Is there a gap in a qutrit chain with the moves 01 ↔ 10, 02 ↔ 11 and 12 ↔ 21?

Each site of an infinite chain has the states |0⟩, |1⟩, |2⟩, and H = Σhᵢ, where hᵢ acts on 2 consecutive sites as P₁ + P₂ + P₃ + P₄, with orthogonal projectors on
P₁: 3|01⟩ − |10⟩
P₂: 3|02⟩ − |11⟩
P₃: |12⟩ − 2|21⟩
P₄: the span of |20⟩, |22⟩
Bound Δ, the infimum of the positive spectrum over all finite defects and domain walls between zero-energy states.

All bounds are rounded outwards (lower ones down, upper ones up). The percentage width comes from the printed bounds, as does the percentage after “at least”, which is rounded down.

The moves conserve the count N(1) + 2N(2). Up to period 3, the repeating pattern on which no term acts is 0.

Upper bounds. H maps a finite defect in such patterns only to other shapes and positions of it, and any positive level among these is at least Δ (z is the Bloch phase per step, tried at ±1). A search of hundreds of defects for low levels gave this example:
- …000 1 000… only hops, in steps of 1. On it 10H = 10 − 3z − 3z⁻¹. At z = 1 this is 2/5.

On 3 sites, h₁+h₂ splits the strings on which it acts into connected classes:
001 010 100: [[9,−3,0], [−3,10,−3], [0,−3,1]]/10, eigenvalues 0, 7/10, 13/10
002 011 020 101 110: [[9,−3,0,0,0], [−3,10,0,−3,0], [0,0,19,0,−3], [0,−3,0,10,−3], [0,0,−3,−3,2]]/10, characteristic polynomial (x − 1)(10000x⁴ − 40000x³ + 49100x² − 18200x + 729), eigenvalues 0.0454, 0.577, 1, 1.42, …
012 021 102 111: [[11,−4,−3,0], [−4,17,0,−3], [−3,0,10,−3], [0,−3,−3,2]]/10, characteristic polynomial 200x⁴ − 800x³ + 1000x² − 400x + 9, eigenvalues 0.0239, 0.783, 1.22, 1.98
022 112 121 202 211: [[19,−3,0,0,0], [−3,3,−4,0,0], [0,−4,10,0,−4], [0,0,0,19,−3], [0,0,−4,−3,9]]/10, characteristic polynomial (x − 2)(1250x⁴ − 5000x³ + 6175x² − 2350x + 87), eigenvalues 0.0414, 0.624, 1.38, 1.96, …
120 201 210: [[12,0,−4], [0,19,−3], [−4,−3,9]]/10, characteristic polynomial (x − 2)(50x² − 100x + 41), eigenvalues (10 − 3√2)/10, (10 + 3√2)/10, 2
122 212 221: [[6,−2,0], [−2,5,−2], [0,−2,9]]/5, eigenvalues 3/5, 7/5, 2
200: 1
220 (and 1 more with this spectrum): 2

A short certificate, checked exactly, is M = 0.82{h₁,h₂} + 0.18{h₂,h₃} + {h₁,h₃} + ΣᵢΣ_P aᵢ(P) Pᵢ ≥ 0, where h = ΣP:
projector | a₁, a₂, a₃ | 1 − Σa
P₁ | 0.438, 0.47, 0.014 | 0.078
P₂ | 0.925, −0.024, 0.021 | 0.078
P₃ | 0.177, 0.69, 0.055 | 0.078
P₄ | 0.001, 0.8, 0.121 | 0.078
The anticommutators have total weight 1 at each distance up to 2, as in H², and farther terms commute and have products ≥ 0. So the translates of M add up to at most H² − 0.078H, and Δ ≥ 0.078.

Lower bounds. Let εₘ be the least nonzero level of m consecutive terms with open ends. Terms more than 1 apart commute, so their products are ≥ 0, and ‖h‖ ≤ 1. Squaring the block and adding its translates, as Knabe did, then gives Δ ≥ (mεₘ − 1)/(m − 1), which no length below makes positive. More flexibly, a semidefinite program makes Σᵢⱼhᵢhⱼ/(m − |i − j|) − γΣhᵢ/m + Y⊗1 − 1⊗Y ≥ 0 on the block, where Y acts on the excited states of m − 1 terms, within each class of strings that they connect. Over all translates Y cancels and only distant products are missing, so H² ≥ γH and Δ ≥ γ.
m | largest matrix | εₘ ≥ | in the class of | unknowns in Y | γ | seconds
2 | 5 | 0.0239 | 012 | 5 | fails (≈ −0.27) | 0.03
3 | 12 | 0.0454 | 0002 | 58 | 0.151 | 0.1
4 | 30 | 0.0454 | 00002 | 376 | 0.231 | 0.3
5 | 76 | 0.0454 | 000002 | 2631 | 0.306 | 9
6 | 196 | 0.0454 | 0000002 | – | not run | 0.2

What mattered at m = 4. Each version of that inequality is limited by a worst block state (uncertified), whose products at distance 0, 1, … add up to about the best γ, in units of its energy. With Y = 0 it has 49, 50, 1, ≈0% of its energy on successive terms, whereas Y forces equal shares.
version | % of its energy in the leading parts of h | products by distance | γ
Y = 0 | P₂: 50, P₄: 49, P₁: 1 | 1.000, −1.273, ≈0, ≈0 | none
no products beyond distance 1 | P₃: 64, P₂: 24, P₄: 7, P₁: 5 | 1.0000, −0.9246 | 0.0754
full | P₃: 61, P₂: 32, P₄: 5, P₁: 2 | 1.000, −0.899, 0.079, 0.052 | 0.231

So 0.306 ≤ Δ ≤ 2/5, a width of 24% of the upper bound. The level ε₆ ≤ 0.0455, with 49, 50, 1, ≈0, ≈0, ≈0% of its energy on successive terms, lies at least 85% below Δ: the ends put it inside the bulk gap.